The mean repulsion in the lowest S level of four bosons on a centre of charge 10, from bounds on energies

Four identical spinless bosons of unit mass and charge −1 move around a fixed charge Z = 10. In the continuum and in atomic units, H = Σᵢ(pᵢ²/2 − 10/rᵢ) + Σᵢ<ⱼ 1/rᵢⱼ. The sector S has L = 0 and even parity, with multiplets at E₁ ≤ E₂ ≤ …. Enclose the mean of A = Σᵢ<ⱼ 1/rᵢⱼ in the exact state at E₁.

Bounds are rounded outwards (lower ones down, upper ones up), with the last percentage rounded down. Widths and that percentage come from the printed numbers.

Let E(s) be the lowest S level of H + sA. Using the exact state as a trial function for it gives E(s) ≤ E₁ + s⟨A⟩. So an upper bound on E₁ and a lower bound on E(s) confine ⟨A⟩, from below if s > 0 and from above if s < 0. With 320 Gaussians exp(−Σ aᵢⱼ rᵢ·rⱼ), projected on S, E₁ ≤ −164.7738391. That state has ⟨A⟩ = 32.955, which isn't a bound. A separate calculation gives E₁ ≥ −164.774 and E₂ ≥ −138.573.

The free step is s = −1, where the sector begins with 1s⁴ at −200. It gives ⟨A⟩ ≤ 35.227. For comparison, unscreened orbitals (1s⁴) have, in Slater integrals, 6F⁰(1s,1s) = (15/4)Z ≈ 3.7500Z = 37.500.

Smaller steps need Temple's inequality, and so a lower bound ρ on the second level of H + sA. For s > 0, A ≥ 0 lets ρ stay at −138.573. For s < 0, H + sA = (1 − |s|)H + |s|(H − A), so ρ = −138.573(1 − |s|) − 200|s| will do. We reoptimize the Gaussians for each s, and use the form of the inequality that weights the residual by inverse kinetic energy, in ball arithmetic. The sixth column is the width of E(s)'s enclosure divided by the size of s.
s | ρ | E(s) ≤ | E(s) ≥ | ⟨A⟩ | width per step | seconds
−0.3 | −157.002 | −174.8646808 | −174.8647705 | ≤ 33.637 | 3.0×10⁻⁴ | 160
−0.1 | −144.716 | −168.0920629 | −168.0921525 | ≤ 33.184 | 9.0×10⁻⁴ | 160
−0.03 | −140.416 | −165.7645407 | −165.7646250 | ≤ 33.0262 | 0.0028 | 160
0.03 | −138.573 | −163.7872222 | −163.7873113 | ≥ 32.8842 | 0.0030 | 160
0.1 | −138.573 | −161.5010027 | −161.5010957 | ≥ 32.727 | 9.3×10⁻⁴ | 150
0.3 | −138.573 | −155.0915154 | −155.0916814 | ≥ 32.273 | 5.5×10⁻⁴ | 140

The best steps are 0.03 and −0.03, so 32.8842 ≤ ⟨A⟩ ≤ 33.0262, a width of 0.43% of 32.955. At s = 0 the same inequality gives E₁ ≥ −164.7739219, a width of only 8.3×10⁻⁵. The upper bounds at s = 0 and ±0.3 bend as −2.3s², so a step costs about 2.3|s| + 8.3×10⁻⁵/|s|. That is least at |s| = 0.0060, where the two sides add up to 0.055, against the actual 0.14.

With −164.7739219 ≤ E₁ ≤ −164.7738391, the virial theorem 2E₁ = ⟨A⟩ − 10⟨Σ1/rᵢ⟩ puts ⟨Σ1/rᵢ⟩ in [36.243, 36.258], against 40.00 without repulsion. By Jensen's inequality the mean distance between two bosons is at least 6/33.0262 ≥ 0.181, and the trial state's is 0.250. The unscreened 37.500 is at least 13% too high.